Density-matrix bounds for HSiP⁺ as the Si–H bond stretches, (7e, 8o)

The model geometry is linear, with these bond lengths in Å: Si–P 2.03; Si–H 1.49. From there Si–H is set to r = 1.3, 1.49, 1.8, 2.2, 2.5, 3 and 3.7 Å, the pieces moving rigidly. At each point H is the Coulomb Hamiltonian of 7 electrons in the 8 natural orbitals of a ²B₁ CASSCF/cc-pVDZ solution, with 11 inner orbitals (7 a₁, 2 b₁, 2 b₂) kept full. This finite model is defined by its integrals in double precision, and its lower bounds say nothing about the continuum.

Orbitals at 1.49 Å (C2v labels; main atomic weights):
1 (a₁): σ(Si–H); Si 3s 39%, H 1s 39%
2 (a₁): σ(Si–P); P 3p 49%, Si 3p 23%
3 (b₂): π(Si–P); P 3p 59%, Si 3p 39%
4 (b₁): π(Si–P); P 3p 67%, Si 3p 31%
5 (b₂): π*(Si–P); Si 3p 57%, P 3p 40%
6 (a₁): σ*(Si–P, Si–H); Si 3s 39%, P 3p 30%
7 (b₁): π*(Si–P); Si 3p 62%, P 3p 32%
8 (a₁): σ*(Si–P, Si–H); Si 3p 44%, H 1s 26%

E(r) is H's lowest doublet eigenvalue, in millihartree (mEh) from −629.875 hartree. The correlation energy will mean its depth below Φ, the high-spin determinant of these orbitals with most weight in that state. How do the lower bounds hold up along this path, and what do they prove about its shape?

Energy bounds are rounded outwards (lower ones down, upper ones up). The gaps and percentages that follow come from the printed numbers.

⟨H⟩ is linear in the one- and two-electron density matrices (the moments), so its minimum under conditions that every state obeys is a lower bound, here certified in interval arithmetic. The minimizing moments are called the optimum. With annihilators a, occupations n = a†a and their total N, ⟨B†B⟩ ≥ 0 for any linear combination B of monomials aa (D), a†a† (Q) or a†a (G). For aaa (T1) or a†aa (T2), the three-electron terms cancel in ⟨B†B + BB†⟩ ≥ 0. With S_z = S = 1/2, the sum rules are ⟨X(N↑ − 4)⟩ = ⟨X(N↓ − 3)⟩ = ⟨XS₊⟩ = 0 for X = 1 or a†a.

Full CI gives the trial state Ψ (²B₁), which is numerically exact, so the gaps below are the lower bounds' own slack.
r | natural occupations | weight of Φ | correlation energy | E ≤
1.3 Å | 1.98 1.95 1.91 0.98 0.09 0.05 0.03 0.01 | 0.91 | 79.7 | −65.632
1.49 Å | 1.97 1.95 1.91 0.98 0.09 0.06 0.03 0.01 | 0.90 | 83.6 | −83.176
1.8 Å | 1.96 1.92 1.91 0.98 0.09 0.09 0.03 0.02 | 0.89 | 92.9 | −65.497
2.2 Å | 1.95 1.91 1.82 0.98 0.19 0.09 0.04 0.02 | 0.83 | 112 | −26.207
2.5 Å | 1.94 1.91 1.68 0.98 0.33 0.10 0.04 0.03 | 0.76 | 132 | −3.92
3 Å | 1.93 1.91 1.38 0.98 0.63 0.10 0.05 0.03 | 0.57 | 174 | 13.81
3.7 Å | 1.93 1.91 1.14 0.98 0.88 0.09 0.05 0.03 | 0.41 | 220 | 19.21
At 3 Å and 3.7 Å, Φ is a poor reference. It may lie well above the Hartree–Fock determinant, which would make the relative gaps there look smaller.

Lower bounds, with each gap as a share of the correlation energy:
r | DQ | DQG | DQG+T1 | DQG+T1+T2
1.3 Å | −517 (566%) | −81.73 (20%) | −73.06 (9.3%) | −66.344 (0.89%)
1.49 Å | −577 (591%) | −100.66 (21%) | −91.48 (9.9%) | −83.978 (0.96%)
1.8 Å | −633 (611%) | −85.7 (22%) | −75.82 (11%) | −66.561 (1.1%)
2.2 Å | −670 (575%) | −50.5 (22%) | −39.81 (12%) | −27.877 (1.5%)
2.5 Å | −678 (511%) | −31.4 (21%) | −20.24 (12%) | −6.17 (1.7%)
3 Å | −670 (393%) | −18.0 (18%) | −6.3 (12%) | 11.12 (1.5%)
3.7 Å | −645 (302%) | −14.0 (15%) | −2.4 (9.8%) | 16.49 (1.2%)
mean seconds | 0.5 | 0.8 | 1.5 | 10

Next is the DQG optimum, uncertified. An eigenvalue is the least value of a condition's mean square over B with coefficients of norm 1 (– if above −10⁻⁵). At every point another doublet is so close that the optimum may resemble a mixture of states.
r | DQG gap | largest difference from Ψ's occupations | T1 eigenvalue | T2 eigenvalue | gap closed by T1
1.3 Å | 16.098 | 0.32 | −0.020 | −0.022 | 54%
1.49 Å | 17.484 | 0.33 | −0.023 | −0.026 | 53%
1.8 Å | 20.203 | 0.37 | −0.028 | −0.035 | 49%
2.2 Å | 24.293 | 0.41 | −0.032 | −0.045 | 44%
2.5 Å | 27.48 | 0.45 | −0.039 | −0.049 | 41%
3 Å | 31.81 | 0.49 | −0.042 | −0.054 | 37%
3.7 Å | 33.21 | 0.50 | −0.044 | −0.048 | 35%

At 1.49 Å, Ψ has the leading weights |22210000⟩ 0.904, |22012000⟩ 0.025, |22101010⟩ 0.014 (digits are occupations of that point's natural orbitals, in order). The DQG optimum violates T1, for example on orbitals 3 [π(Si–P)] and 5 [π*(Si–P)]. For B = a₅↑a₃↓a₃↑ (braces are anticommutators), {B†, B} = n₃↑n₃↓n₅↑ + (1−n₃↑)(1−n₃↓)(1−n₅↑) = 1 − n₃↑ − n₃↓ − n₅↑ + n₃↑n₃↓ + n₃↑n₅↑ + n₃↓n₅↑ has the mean 0.004 in Ψ, but −0.014 in that optimum. Alone, this inequality gives E ≥ −100.63, closing 0.2% of the gap.

That optimum also violates T2, for example on orbitals 3, 4 [π(Si–P)] and 7 [π*(Si–P)]. For B = a†₃↓a₇↑a₄↑, {B†, B} = (1−n₃↓)n₄↑n₇↑ + n₃↓(1−n₄↑)(1−n₇↑) = n₃↓ − n₃↓n₄↑ − n₃↓n₇↑ + n₄↑n₇↑ has the mean 0.002 in Ψ, but −0.010 in that optimum. Alone, this inequality gives E ≥ −100.64, closing 0.1% of the gap.

At 3.7 Å, where the DQG gap is largest in mEh, Ψ has the leading weights |22210000⟩ 0.407, |22012000⟩ 0.287, |22111000⟩ 0.204. The DQG optimum violates T1, for example on orbitals 2 [π(Si–P)] and 6 [π*(Si–P)]. For B = a₆↑a₂↓a₂↑, {B†, B} = n₂↑n₂↓n₆↑ + (1−n₂↑)(1−n₂↓)(1−n₆↑) = 1 − n₂↑ − n₂↓ − n₆↑ + n₂↑n₂↓ + n₂↑n₆↑ + n₂↓n₆↑ has the mean 0.005 in Ψ, but −0.032 in that optimum. Alone, this inequality gives E ≥ −13.5, closing 1.5% of the gap.

That optimum also violates T2, for example on orbitals 2 [π(Si–P)], 3 [σ(Si–H)], 4 [π(Si–P)] and 5 [σ*(Si–H)]. Take B₁ = a†₃↑a₄↓a₂↓ and B₂ = a†₅↑a₄↓a₂↓.
rounded mean of | Ψ | DQG
{B₁†, B₁} = n₂↓(1−n₃↑)n₄↓ + (1−n₂↓)n₃↑(1−n₄↓) = n₃↑ − n₂↓n₃↑ + n₂↓n₄↓ − n₃↑n₄↓ | 0.027 | 0.059
{B₂†, B₂} = n₂↓n₄↓(1−n₅↑) + (1−n₂↓)(1−n₄↓)n₅↑ | 0.021 | 0.039
{B₁†, B₂} = −[n₂↓n₄↓ − (1−n₂↓)(1−n₄↓)]a†₅↑a₃↑ = (1 − n₂↓ − n₄↓)a†₅↑a₃↑ | −0.011 | −0.061
In the last column the cross term's size exceeds the Cauchy–Schwarz limit √(0.059×0.039) = 0.048. For B = B₁ + B₂, ⟨B†B + BB†⟩ = 0.059 + 0.039 − 2×0.061 = −0.024, against 0.026 in Ψ. Alone, this 2×2 block gains next to nothing.

One point's lower bound and another's upper bound enclose E(3.7 Å) − E(1.49 Å), which the trial energies put at 102.386.
conditions | at least | at most | width over that
DQG | −14.0 − (−83.176) = 69.176 | 19.21 − (−100.66) = 119.87 | 50%
DQG+T1 | −2.4 − (−83.176) = 80.776 | 19.21 − (−91.48) = 110.69 | 29%
DQG+T1+T2 | 16.49 − (−83.176) = 99.666 | 19.21 − (−83.978) = 103.188 | 3.4%
DQG+T1 proves that 1.49 Å is the lowest of these points in this orbital space, whereas DQG cannot rule out 1.8 Å.